Three protons and three neutrons in the 0g9/2 shell with a delta force: bounds on the lowest I = 12, T = 0 level

Three protons and three neutrons occupy one j = 9/2 orbit, a finite basis of 20 states, as in the simplest model of ⁸⁶Tc on a ⁸⁰Zr core. In MeV,
H = −2 n₀ − 1.55 n₁ − 0.48 n₂ − 0.67 n₃ − 0.25 n₄ − 0.55 n₅ − 0.15 n₆ − 0.6 n₇ − 0.08 n₈ − 1.09 n₉,
where n_J counts the pairs of angular momentum J = 0, …, 9 (isospin 1 for even J, 0 for odd). The pair energies are those of an attractive contact force whose spin-triplet strength is 1.5 times its singlet strength, scaled and rounded. Bound E, the lowest of the 14 levels with total spin I = 12 and isospin T = 0.

Bounds are rounded outwards (lower ones down, upper ones up), and the certificate's collected terms down. Gaps and percentages come from the printed numbers.

⟨H⟩ depends only on the mean n_J ≥ 0, so minimizing it under any conditions that every state obeys bounds E from below. There are 6·5/2 = 15 pairs, so E ≥ 15·(−2) = −30. Written as a sum over pairs, T² fixes Y = n₀ + n₂ + n₄ + n₆ + n₈ at T(T + 1)/2 + 3·6·4/8 = 9. Likewise I² fixes X = 2 n₁ + 6 n₂ + 12 n₃ + 20 n₄ + 30 n₅ + 42 n₆ + 56 n₇ + 72 n₈ + 90 n₉ at I(I + 1) + 6·4·j(j + 1) = 156 + 594 = 750. These sum rules give −18.94, at n₀ = 73/12, n₈ = 35/12 and n₉ = 6.

The square of the rank-k multipole operator (k = 2, …, 9) can't be negative. Recoupled into pairs, it is G_k = 6 + 2 Σ R_k(J) n_J ≥ 0, with R_k(J) = −10(−1)^J{9/2 9/2 J; 9/2 9/2 k} (a 6j symbol). The isovector one (k ≥ 1) is G′_k = 18 + 2 (Σ_(J even) − 3 Σ_(J odd)) R_k(J) n_J ≥ 0. The SO(5) quasi-spin Casimir gives n₀ = [(6 − v)(20 − v)/4 + t(t + 1)]/10 at seniority v and reduced isospin t. State counting allows (v, t) = (4, 1) and (6, 0), with n₀ = 1 and 0, so n₀ ≤ 1.

Of these 18 inequalities the minimum violates seven. Each step imposes the violated one that raises the bound most. Only the closest runners-up are named, and bounds come from the unrounded minima.
1. Imposing n₀ ≤ 1 gives E ≥ −11.40, at n₀ = 1, n₂ = 61/11, n₈ = 27/11 and n₉ = 6. In its place, G₅ (which was −7.1) would give −15.03, G₇ (which was −6.3) would give −15.91 and G₉ (which was −6.2) would give −16.09.
2. G′₁ = 18 − (198 n₀ − 570 n₁ + 174 n₂ − 450 n₃ + 118 n₄ − 234 n₅ + 30 n₆ + 78 n₇ − 90 n₈ + 486 n₉)/99 is −21.0 there. Imposing G′₁ ≥ 0 gives E ≥ −11.30, at n₀ = 1, n₁ ≈ 1.47, n₂ = 315/88, n₈ = 389/88 and n₉ ≈ 4.53. In its place, G₉ (which was −2.1) would give −11.35 and G′₃ (which was −0.84) would give −11.39.
3. G₃ = 6 − (6006 n₀ + 4550 n₁ + 2093 n₂ − 555 n₃ − 2429 n₄ − 2709 n₅ − 1120 n₆ + 1568 n₇ + 2940 n₈ − 1764 n₉)/3003 is −2.4 there. Imposing G₃ ≥ 0 gives E ≥ −11.08, at n₀ = 1, n₁ ≈ 1.47, n₂ ≈ 2.69, n₆ ≈ 1.96, n₈ ≈ 3.35 and n₉ ≈ 4.53.
4. G′₂ = 18 + (66 n₀ − 174 n₁ + 43 n₂ − 69 n₃ + n₄ + 57 n₅ − 32 n₆ + 96 n₇ − 12 n₈ − 108 n₉)/33 is −2.2 there. Imposing G′₂ ≥ 0 gives E ≥ −10.99, at n₀ = 1, n₁ ≈ 1.39, n₂ ≈ 2.48, n₄ ≈ 1.39, n₅ ≈ 0.127, n₈ ≈ 4.13 and n₉ ≈ 4.49.
Now all 18 hold. For a certificate, subtract the conditions with rounded multipliers, collect terms, and give all 15 pairs the lowest coefficient:
H ≥ H − 1.339 (1 − n₀) − 0.05867 G′₁ − 0.1477 G₃ − 0.09358 G′₂ − 0.748 (Y − 9) − 0.006684 (X − 750)
≥ 6.7793 − 1.1835 n₀ − 1.1840 n₁ − 1.1840 n₂ − 0.8486 n₃ − 1.1841 n₄ − 1.1841 n₅ − 1.1253 n₆ − 1.1232 n₇ − 1.1840 n₈ − 1.1841 n₉
≥ 6.7793 − 15·1.1841 ≥ −10.99.
Leaving out one group at a time, the linear program falls to −12.48 without seniority, to −11.33 without the G′_k and to −11.30 without the odd-rank G_k, and can spare the even-rank G_k.

Trial states in this sector bound E from above. One of greatest G₂, with n_J ≈ 0.22, 0.32, 1.77, 0.67, 2.04, 0.69, 1.62, 0.86, 3.35, 3.46, gives E ≤ −7.92. The best I = 12, T = 0 vector in 152 determinants (20 ms), with n_J ≈ 0.88, 0.38, 0.74, 0.35, 1.46, 0.85, 3.10, 1.32, 2.81, 3.10, gives E ≤ −8.63. The best vector's excess of 2.36 MeV over −10.99 comes from the certificate's terms (multiplier times value in the unrounded state), led by 0.09358·9.18 for G′₂ (36%), 0.1477·4.70 for G₃ (29%), 0.05867·4.32 for G′₁ (11%), 0.0588·3.10 for n₆ (8%) and 1.339·0.120 for (1 − n₀) (7%).

For O of the form a†a†a† (T1) or a†a†a (T2), the three-body terms of O†O + OO† ≥ 0 cancel, which leaves 49 matrix conditions on the n_J, of size ≤ 10. Step 4 violates 14, above all T2 at rank 7/2 and isospin 3/2. That one implies 31 n₀ − n₁ + 24 n₂ + 28 n₃ + 13 n₄ + 49 n₅ + 10 n₆ + 55 n₇ + 31 n₈ − 75 n₉ ≥ 0, where step 4 has −95, and this cut alone gives −10.42. With all 49, a minimum (uncertified) has n_J ≈ 1.00, 1.21, 1.34, 0.00, 1.64, 0.46, 1.12, 0.74, 3.91, 3.59.
conditions | E ≥ | gap | time
sum rules | −18.94 | 599% | <1 ms
linear program | −10.99 | 137% | 2 ms
+ T1 | −10.99 | 137% | 20 ms
+ T2 | −10.02 | 81% | 50 ms
Gaps to the upper bound are shares of the 1.72 MeV of binding below −6.91, the mean energy of all T = 0 states. So −10.02 ≤ E ≤ −8.63 MeV, with the lower bound from the T2 row, whose own certificate isn't printed.

Adding ⟨H⟩ ≤ −8.63 and extremizing each n_J encloses its mean in the true lowest state.
J | linear program | + T1, T2
0 | 0.00 to 1.00 | 0.07 to 1.00
1 | 0.00 to 2.37 | 0.00 to 1.70
2 | 0.00 to 4.68 | 0.00 to 3.43
3 | 0.00 to 3.01 | 0.00 to 2.08
4 | 0.00 to 5.77 | 0.00 to 4.56
5 | 0.00 to 2.86 | 0.00 to 1.85
6 | 0.00 to 8.40 | 0.00 to 6.50
7 | 0.00 to 3.52 | 0.11 to 2.95
8 | 0.00 to 6.49 | 1.09 to 5.20
9 | 1.60 to 4.51 | 1.93 to 3.79